Onsager's bound for 200 ions in an anisotropic harmonic trap

200 classical point ions move in three dimensions, each of charge q = 1. A pair at distance r has the energy qq′/r, and the trap gives each particle (x² + 2y² + 2z²)/2. Enclose the lowest energy E₀.

Bounds are rounded outwards (lower ones down, upper ones up), and the balanced spring constants down. Gaps come from the printed bounds.

Onsager's idea is to smear each charge over a ball of radius a. By Newton's theorem that can only lower the repulsions, and it adds the self-energy 3q²/(5a). The result is a charged fluid, whose energy is convex in its density, so it can't lie below the fluid's equilibrium.

The fluid. A uniform ellipsoid with charge Q = 200 cancels the trap if its semi-axes have the product 3Q/5 = 120 and its depolarizing factors are 1/5, 2/5 and 2/5. The semi-axes X, Y, Z = 7.15791, 4.09447, 4.09447 balance spring constants of 0.99999, 1.99999, 1.99999, just below the true ones, which keeps the bound valid. Its energy is 0.9Q² R_F(X², Y², Z²) = 36000 × 0.1971571 ≈ 7097.656, with Carlson's elliptic integral.

Smearing also raises a particle's trap energy by (1/2)qa². The two costs are least at a³ = (3/5)q, when the ball has the fluid's density, and then total 0.9q²/a. So a = 0.8434, and with the unrounded a each particle costs 1.06707. Subtracting 213.414 gives E₀ ≥ 6884.24.

The best of 127 numerical descents gives 6884.24 ≤ E₀ ≤ 6886.93. Smearing adds 28.46 to each of its second moments Σqx², which the table compares with the fluid's.
axis | fluid's edge | farthest particle | fluid's moment | crystal's | smeared crystal's
x | 7.16 | 6.58 | 2049 | 2022 | 2050
y | 4.09 | 3.46 | 670.6 | 642.4 | 670.9
z | 4.09 | 3.45 | 670.6 | 642.4 | 670.9

Overlapping balls account for 18.5% of the gap (uncertified, from unrounded values): 819 pairs within 1.69, the closest at 1.31. The rest is the smeared crystal's energy above the fluid's. Relative to the correlation energy, 210.7, by which the crystal undercuts the 7097.656 of the fluid, the gap is 1.3%. Other shapes, each at its best size, do no better:
smearing | lower bound | gap
hollow spheres | 6873.5 | 6.4%
Gaussian clouds | 6877.00 | 4.7%

By the virial theorem the trap holds a third of E₀, so in any ground state its energy is between 2294.74 and 2295.65.